Density-matrix bounds for propadienone (H₂CCCO) as the C3–O bond stretches, (8e, 8o)

The model geometry is planar Cs, with these bond lengths in Å: C1–C2 1.31; C2–C3 1.27; C3–O 1.17; C1–H1 1.08; C1–H2 1.08. Angles: C3–C2–C1 160°, O–C3–C2 169°, H1–C1–C2 121°, H2–C1–C2 123°. Dihedrals: O–C3–C2–C1 180°, C3–C2–C1–H1 180°. From there C3–O is set to r = 1.17, 1.4, 1.7, 2, 2.3 and 2.9 Å, the pieces moving rigidly. At each point H is the Coulomb Hamiltonian of 8 electrons in the 8 natural orbitals of a ¹A′ CASSCF/cc-pVDZ solution, with 10 inner orbitals (9 a′, 1 a″) kept full. This finite model is defined by its integrals in double precision, and its lower bounds say nothing about the continuum.

Orbitals at 1.17 Å (Cs labels; main atomic weights):
1 (a′): σ(C2–C3); C3 2s 35%, C2 2p 31%, C2 2s 13%
2 (a′): σ(C3–O); O 2p 59%, C3 2p 31%
3 (a′): in-plane π(C2–C3); C2 2p 56%, C3 2p 36%
4 (a″): π(C3–O); O 2p 67%, C3 2p 30%
5 (a″): π*(C3–O); C3 2p 57%, O 2p 30%
6 (a′): in-plane π*(C2–C3, C3–O); C3 2p 47%, C2 2p 36%
7 (a′): σ*(C2–C3, C3–O); C3 2s 49%, O 2p 16%, C2 2s 10%
8 (a′): σ*(C2–C3, C3–O); C3 2p 38%, C2 2s 24%, C2 2p 13%

E(r) is H's lowest singlet eigenvalue, in millihartree (mEh) from −189.548 hartree. The correlation energy will mean its depth below the restricted Hartree–Fock solution of H that is reached from Φ, the closed-shell determinant of these orbitals with most weight in that state. How do the lower bounds hold up along this path, and do MP2 or coupled cluster fall below them?

Energy bounds are rounded outwards (lower ones down, upper ones up), and MP2, CCSD and CCSD(T) energies towards E. The bounds' gaps, and the percentages that follow, come from the printed numbers.

⟨H⟩ is linear in the one- and two-electron density matrices (the moments), so its minimum under conditions that every state obeys is a lower bound, here certified in interval arithmetic. The minimizing moments are called the optimum. With annihilators a, occupations n = a†a and their total N, ⟨B†B⟩ ≥ 0 for any linear combination B of monomials aa (D), a†a† (Q) or a†a (G). For aaa (T1) or a†aa (T2), the three-electron terms cancel in ⟨B†B + BB†⟩ ≥ 0. The moments are spin-invariant, and obey the sum rules ⟨X(N − 8)⟩ = ⟨XS_z⟩ = 0 for X = 1 or a†a.

Full CI gives the trial state Ψ (¹A′), which is numerically exact, so the gaps below are the lower bounds' own slack.
r | natural occupations | weight of Φ | correlation energy | E ≤
1.17 Å | 1.98 1.98 1.95 1.95 0.05 0.05 0.02 0.01 | 0.93 | 118 | −118.456
1.4 Å | 1.98 1.95 1.93 1.90 0.10 0.07 0.05 0.01 | 0.89 | 154 | −75.830
1.7 Å | 1.98 1.92 1.89 1.80 0.20 0.12 0.08 0.01 | 0.81 | 183 | 21.79
2 Å | 1.98 1.91 1.74 1.58 0.41 0.27 0.09 0.01 | 0.66 | 168 | 92.30
2.3 Å | 1.98 1.90 1.49 1.27 0.72 0.52 0.10 0.01 | 0.44 | 156 | 125.37
2.9 Å | 1.98 1.90 1.17 1.05 0.95 0.83 0.10 0.01 | 0.23 | 158 | 139.136

Lower bounds, with each gap as a share of the correlation energy:
r | DQ | DQG | DQG+T1 | DQG+T1+T2
1.17 Å | −471 (299%) | −131.18 (11%) | −122.15 (3.1%) | −118.823 (0.31%)
1.4 Å | −591 (335%) | −94.82 (12%) | −82.39 (4.3%) | −76.847 (0.66%)
1.7 Å | −820 (460%) | −6.0 (15%) | 10.63 (6.1%) | 19.20 (1.4%)
2 Å | −984 (641%) | 60.4 (19%) | 78.79 (8.0%) | 88.67 (2.2%)
2.3 Å | −1066 (764%) | 94.6 (20%) | 113.27 (7.8%) | 122.58 (1.8%)
2.9 Å | −1152 (817%) | 114.4 (16%) | 131.36 (4.9%) | 137.589 (0.98%)
mean seconds | 0.3 | 0.4 | 1 | 6.3

Next is the DQG optimum, uncertified. An eigenvalue is the least value of a condition's mean square over B with coefficients of norm 1 (– if above −10⁻⁵).
r | DQG gap | largest difference from Ψ's occupations | T1 eigenvalue | T2 eigenvalue | gap closed by T1
1.17 Å | 12.724 | 0.0075 | −0.0063 | −0.0093 | 71%
1.4 Å | 18.99 | 0.014 | −0.011 | −0.015 | 65%
1.7 Å | 27.79 | 0.021 | −0.019 | −0.029 | 60%
2 Å | 31.9 | 0.049 | −0.031 | −0.053 | 58%
2.3 Å | 30.77 | 0.11 | −0.063 | −0.095 | 61%
2.9 Å | 24.736 | 0.14 | −0.061 | −0.099 | 69%

At 1.17 Å, Ψ has the leading weights |22220000⟩ 0.932, |22020200⟩ 0.020, |22202000⟩ 0.019 (digits are occupations of that point's natural orbitals, in order). The DQG optimum violates T1, for example on orbitals 1 [σ(C2–C3)], 4 [π(C3–O)] and 5 [π*(C3–O)]. Take B₁ = a₅↑a₁↓a₁↑ and B₂ = a₅↑a₄↓a₄↑ (braces are anticommutators).
rounded mean of | Ψ | DQG
{B₁†, B₁} = n₁↑n₁↓n₅↑ + (1−n₁↑)(1−n₁↓)(1−n₅↑) = 1 − n₁↑ − n₁↓ − n₅↑ + n₁↑n₁↓ + n₁↑n₅↑ + n₁↓n₅↑ | 0.0274 | 0.0215
{B₂†, B₂} = n₄↑n₄↓n₅↑ + (1−n₄↑)(1−n₄↓)(1−n₅↑) | 0.0007 | 0.0004
{B₁†, B₂} = [n₅↑ + (1−n₅↑)]a†₁↑a†₁↓a₄↓a₄↑ = a†₁↑a†₁↓a₄↓a₄↑ | 0.0025 | 0.0074
In the last column the cross term's size exceeds the Cauchy–Schwarz limit √(0.0215×0.0004) = 0.0029. For B = B₁ − 2B₂, ⟨B†B + BB†⟩ = 0.0215 + 4×0.0004 − 4×0.0074 = −0.0065, against 0.0202 in Ψ. Alone, this 2×2 block gives E ≥ −131.09, closing 0.7% of the gap.

That optimum also violates T2, for example on orbitals 1 [σ(C2–C3)], 3 [in-plane π(C2–C3)] and 4 [π(C3–O)]. Take B₁ = a†₄↓a₃↑a₁↑ and B₂ = a†₁↓a₄↑a₃↑.
rounded mean of | Ψ | DQG
{B₁†, B₁} = n₁↑n₃↑(1−n₄↓) + (1−n₁↑)(1−n₃↑)n₄↓ = n₄↓ + n₁↑n₃↑ − n₁↑n₄↓ − n₃↑n₄↓ | 0.0255 | 0.0239
{B₂†, B₂} = (1−n₁↓)n₃↑n₄↑ + n₁↓(1−n₃↑)(1−n₄↑) | 0.0041 | 0.0003
{B₁†, B₂} = [n₃↑ + (1−n₃↑)]a†₁↑a†₁↓a₄↓a₄↑ = a†₁↑a†₁↓a₄↓a₄↑ | 0.0025 | 0.0074
In the last column the cross term's size exceeds the Cauchy–Schwarz limit √(0.0239×0.0003) = 0.0027. For B = B₁ − 3B₂, ⟨B†B + BB†⟩ = 0.0239 + 9×0.0003 − 6×0.0074 = −0.0178, against 0.0474 in Ψ. Alone, this 2×2 block gains next to nothing.

At 2 Å, where the DQG gap is largest in mEh, Ψ has the leading weights |22220000⟩ 0.662, |22202000⟩ 0.115, |22111100⟩ 0.074. The DQG optimum violates T1, for example on orbitals 3 [σ(C3–O)], 4 [π(C3–O)], 5 [π*(C3–O)] and 6 [σ*(C3–O)]. Take B₁ = a₆↑a₅↑a₄↓ and B₂ = a₆↓a₆↑a₃↑.
rounded mean of | Ψ | DQG
{B₁†, B₁} = n₄↓n₅↑n₆↑ + (1−n₄↓)(1−n₅↑)(1−n₆↑) = 1 − n₄↓ − n₅↑ − n₆↑ + n₄↓n₅↑ + n₄↓n₆↑ + n₅↑n₆↑ | 0.005 | 0.002
{B₂†, B₂} = n₃↑n₆↑n₆↓ + (1−n₃↑)(1−n₆↑)(1−n₆↓) | 0.006 | −0.004
{B₁†, B₂} = −[n₆↑ + (1−n₆↑)]a†₄↓a†₅↑a₆↓a₃↑ = −a†₄↓a†₅↑a₆↓a₃↑ | −0.001 | −0.016
The last column's −0.004 for B₂ is already impossible, and the cross term makes it worse. For B = B₁ + B₂, ⟨B†B + BB†⟩ = 0.002 − 0.004 − 2×0.016 = −0.034, against 0.009 in Ψ. Alone, this 2×2 block gives E ≥ 61.3, closing 2.8% of the gap.

That optimum also violates T2, for example on orbitals 3 [σ(C3–O)], 4 [π(C3–O)], 5 [π*(C3–O)] and 6 [σ*(C3–O)]. Take B₁ = a†₃↓a₄↑a₃↑ and B₂ = a†₅↓a₆↑a₃↑.
rounded mean of | Ψ | DQG
{B₁†, B₁} = n₃↑(1−n₃↓)n₄↑ + (1−n₃↑)n₃↓(1−n₄↑) = n₃↓ − n₃↑n₃↓ + n₃↑n₄↑ − n₃↓n₄↑ | 0.009 | 0.001
{B₂†, B₂} = n₃↑(1−n₅↓)n₆↑ + (1−n₃↑)n₅↓(1−n₆↑) | 0.009 | 0.000
{B₁†, B₂} = [n₃↑ + (1−n₃↑)]a†₄↑a†₅↓a₆↑a₃↓ = a†₄↑a†₅↓a₆↑a₃↓ | 0.001 | 0.016
In the last column B₂ has a mean square of about zero, which by Cauchy–Schwarz leaves no room for such a cross term. For B = B₁ − B₂, ⟨B†B + BB†⟩ = 0.001 + 0.000 − 2×0.016 = −0.031, against 0.016 in Ψ. Alone, this 2×2 block gives E ≥ 61.1, closing 2.2% of the gap.

At 2.9 Å, Ψ has the leading weights |22220000⟩ 0.235, |22111100⟩ 0.218, |22202000⟩ 0.200. The DQG optimum violates T1, for example on orbitals 3 [σ(C3–O)], 4 [π(C3–O)], 5 [π*(C3–O)] and 6 [σ*(C3–O)]. Take B₁ = a₆↑a₄↑a₃↑ and B₂ = a₆↑a₅↑a₃↑.
rounded mean of | Ψ | DQG
{B₁†, B₁} = n₃↑n₄↑n₆↑ + (1−n₃↑)(1−n₄↑)(1−n₆↑) = 1 − n₃↑ − n₄↑ − n₆↑ + n₃↑n₄↑ + n₃↑n₆↑ + n₄↑n₆↑ | 0.006 | 0.000
{B₂†, B₂} = n₃↑n₅↑n₆↑ + (1−n₃↑)(1−n₅↑)(1−n₆↑) | 0.006 | −0.001
{B₁†, B₂} = [n₃↑n₆↑ − (1−n₃↑)(1−n₆↑)]a†₄↑a₅↑ = −(1 − n₃↑ − n₆↑)a†₄↑a₅↑ | −0.001 | −0.032
The last column's −0.001 for B₂ is already impossible, and the cross term makes it worse. For B = B₁ + B₂, ⟨B†B + BB†⟩ = 0.000 − 0.001 − 2×0.032 = −0.065, against 0.010 in Ψ. Alone, this 2×2 block gains next to nothing.

MP2, CCSD (iterated from the CISD amplitudes) and CCSD(T) are floating-point values for the same H, on the restricted Hartree–Fock solution that Φ relaxes to. A – means that the method was not run, the reference being too poor, or did not converge.
r | HOMO–LUMO gap (hartree) | MP2 | CCSD | CCSD(T)
1.17 Å | 0.72 | −93.9 | −117.63 | −118.10
1.4 Å | 0.62 | −45.2 | −73.4 | −74.79
1.7 Å | 0.50 | 92.1 | 32.1 | 22.97
2 Å | 0.48 | 196.4 | 110.6 | 95.7
2.3 Å | 0.46 | 228.6 | 147.1 | 126.58
2.9 Å | 0.45 | 248.5 | – | –
All the values shown lie above the upper bounds, and so above E.

One point's lower bound and another's upper bound enclose E(2.9 Å) − E(1.17 Å), which the trial energies put at 257.592.
conditions | at least | at most | width over that
DQG | 114.4 − (−118.456) = 232.856 | 139.136 − (−131.18) = 270.316 | 15%
DQG+T1 | 131.36 − (−118.456) = 249.816 | 139.136 − (−122.15) = 261.286 | 4.5%
DQG+T1+T2 | 137.589 − (−118.456) = 256.045 | 139.136 − (−118.823) = 257.959 | 0.74%
DQG proves that 1.17 Å is the lowest of these points in this orbital space, whereas DQ cannot rule out 1.4 Å, 1.7 Å, 2 Å, 2.3 Å or 2.9 Å.